Gap of a valence-bond solid of spins 5/2, 2 and 7/2

An infinite chain repeats the sites A, B, C, of spins 5/2, 2, 7/2. H = Σhᵢ has P(9/2) on AB, P(7/2) + P(9/2) + P(11/2) on BC and P(3) + 3P(4) + P(5) + 3P(6) on CA, where P(J) projects two neighbours on total spin J. Bound the bulk gap Δ.

All bounds are rounded outwards (lower ones down, upper ones up). The percentage width comes from the printed bounds, as does the percentage after “at least”, which is rounded down.

The ground state Ω has n = 1, 3, 4 spin-½ singlets on AB, BC, CA, which caps J at 7/2, 5/2, 2, and is unique by the AKLT argument. With x = Sᵢ·Sᵢ₊₁:
AB: J = 1/2, 3/2, 5/2, 7/2, 9/2 has x = −7, −11/2, −3, 1/2, 5, so h = (x + 7)(2x + 11)(x + 3)(2x − 1)/18144
BC: J = 3/2, 5/2, 7/2, 9/2, 11/2 has x = −9, −13/2, −3, 3/2, 7, so h = (x + 9)(2x + 13)(2x² − 21x + 63)/6048
CA: J = 1, 2, 3, 4, 5, 6 has x = −45/4, −37/4, −25/4, −9/4, 11/4, 35/4, so h = (4x + 49)(4x + 45)(4x + 37)(4x − 15)(4x − 31)/12902400

Upper bounds. The single mode ΣuᵢSᵢᶻΩ is orthogonal to Ω. Sᵢᶻ raises a bond's total spin J by at most 1, so the bond costs K|uᵢ − uᵢ₊₁|², with K the product of the top J's probability, the mean squared matrix element and the first penalty. Correlations are ⟨SᵢᶻSⱼᶻ⟩ = (Sᵢ+1)(Sⱼ+1)/3 times −n/(n+2) for each bond between.
bond | J: probability | squared element | K | −n/(n+2)
AB | 1/2: 4/25, 3/2: 7/25, 5/2: 8/25, 7/2: 6/25 | 7/2 → 9/2: 25/54 | 1/9 | −1/3
BC | 3/2: 16/25, 5/2: 9/25 | 5/2 → 7/2: 25/21 | 3/7 | −3/5
CA | 1: 5/8, 2: 3/8 | 2 → 3: 16/9 | 2/3 | −2/3
For uᵢ = (−1)ⁱ a cell has energy 304/63 and squared norm 512/13, so Δ ≤ 247/2016. Multiplying uᵢ by 4, 5, 1 on A, B, C changes these to 863/21 and 18217/52, so Δ ≤ 0.118. Optimizing a plane wave that alters Ω's matrix-product tensors on 1, 2 sites (27, 136 parameters, 0.1 s) gives Δ ≤ 0.118, 0.0899 at a phase per cell of π. On 1 site, waves with Sᶻ = 0, 1, 2 give 0.118, 0.118, 0.386.

On three sites the penalized spins of the two bonds overlap by 6j symbols. The lowest sectors of h₁ + h₂ with several states in which both bonds can be penalized:
sites | total spin | bond spins | overlaps | least nonzero level
ABC | 2 | 9/2 × 7/2,9/2 | [[√110/42,1/21]] | (E − 1)(294E² − 588E + 275) = 0, E = (42 − √114)/42
ABC | 3 | 9/2 × 7/2,9/2,11/2 | [[2√22/21,10√11/231,√77/462]] | (E − 1)²(1764E² − 3528E + 1375) = 0, E = (42 − √389)/42
ABC | 4 | 9/2 × 7/2,9/2,11/2 | [[2√390/63,10√429/693,√165/198]] | (E − 1)²(5292E² − 10584E + 2717) = 0, E = 0.3024
ABC | 5 | 9/2 × 7/2,9/2,11/2 | [[√910/42,5√11/33,√110/66]] | (E − 1)²(63E² − 126E + 13) = 0, E = (21 − 5√14)/21
BCA | 1 | 7/2 × 3 | [[2√21/21]] | 21E² − 42E + 17 = 0, E = (21 − 2√21)/21
BCA | 2 | 7/2,9/2 × 3,4 | [[√210/21,√66/21], [√231/42,√15/42]] | 686E⁴ − 4116E³ + 7490E² − 4543E + 495 = 0, E = 0.1381
BCA | 3 | 7/2,9/2,11/2 × 3,4,5 | [[√7/14,11√165/210,√110/35], [5√14/28,89√330/4620,4√55/385], [√2/6,√(3/770),1/√13860]] | 0.5904
BCA | 4 | 7/2,9/2,11/2 × 3,4,5,6 | [[−11√1155/630,47√33/770,31√42/315,2√2145/495], [17√42/252,183√30/1540,29√1155/3465,√78/198], [√2730/90,3√78/110,√3003/990,√30/990]] | 7056E⁵ − 77616E⁴ + 322488E³ − 629300E² + 575845E − 198000 = 0, E = 0.9603
CAB | 1 | 3 × 9/2 | [[√6/18]] | 54E² − 108E + 53 = 0, E = (18 − √6)/18
CAB | 2 | 3,4 × 9/2 | [[√231/42], [√15/42]] | 294E³ − 1470E² + 2012E − 759 = 0, E = 0.6327
CAB | 3 | 3,4,5 × 9/2 | [[√154/21], [√30/21], [√5/42]] | (E − 1)(196E³ − 980E² + 1263E − 341) = 0, E = 0.3667
CAB | 4 | 3,4,5,6 × 9/2 | [[√2002/63], [√1430/77], [√455/126], [√22/198]] | (E − 1)(E − 3)(5292E³ − 26460E² + 30385E − 3575) = 0, E = 0.1326
Over all sectors, listed or not, the nonzero levels are at least 0.1091 on ABC; 0.138 on BCA; 0.1325 on CAB. As H² ≥ Σ(hᵢ + hᵢ₊₁)² − Σhᵢ², and h² is at most its largest weight times h, H² ≥ γH holds with γ, set by CA, equal to 0.138 + 0.1325 − 3, which is not positive.

Lower bounds. Let εₘ be the least nonzero level of m consecutive terms with open ends. Terms more than 1 apart commute, so their products are ≥ 0, and ‖h‖ ≤ 3. Squaring the block and adding its translates, as Knabe did, then gives Δ ≥ (mεₘ − 3)/(m − 1), which no length below makes positive. More flexibly, a semidefinite program makes Σᵢⱼhᵢhⱼ/(m − |i − j|) − γΣhᵢ/m + Y⊗1 − 1⊗Y ≥ 0 on the block, where Y acts on the excited states of m − 1 terms, within each total spin. Over all translates Y cancels and only distant products are missing, so H² ≥ γH and Δ ≥ γ.
m | largest matrix | εₘ ≥ | its total spin and sites | unknowns in Y | γ | seconds
2 | 5 | 0.1091 | 5, ABC | 8 | fails (≈ −0.80) | 0.4
3 | 27 | 0.1132 | 5/2, ABCA | 166 | fails (≈ −0.044) | 0.4
4 | 140 | 0.0972 | 9/2, ABCAB | 4401 | 0.0770 | 26

What mattered at m = 4. Each version of that inequality is limited by a worst block state (uncertified), whose products at distance 0, 1, … add up to about the best γ, in units of its energy. With Y = 0 it has 11, 23, 41, 25% of its energy on successive terms, whereas Y forces equal shares, on average over where the block starts.
version | % of its energy in the leading parts of h | products by distance | γ
Y = 0 | BC(7/2): 35, CA(3): 33, AB(9/2): 23, BC(9/2): 6, the rest: 3 | 1.056, −1.330, 0.133, 0.002 | none
no products beyond distance 1 | AB(9/2): 31, CA(3): 28, BC(7/2): 28, BC(9/2): 8, the rest: 5 | 1.097, −1.341 | none
full | CA(3): 33, BC(7/2): 33, AB(9/2): 28, BC(9/2): 4, the rest: 2 | 1.0439, −1.1329, 0.1618, 0.0042 | 0.0770

So 0.0770 ≤ Δ ≤ 0.0899, a width of 14% of the upper bound. The bound from the best explicit u above is too high by at least 31%.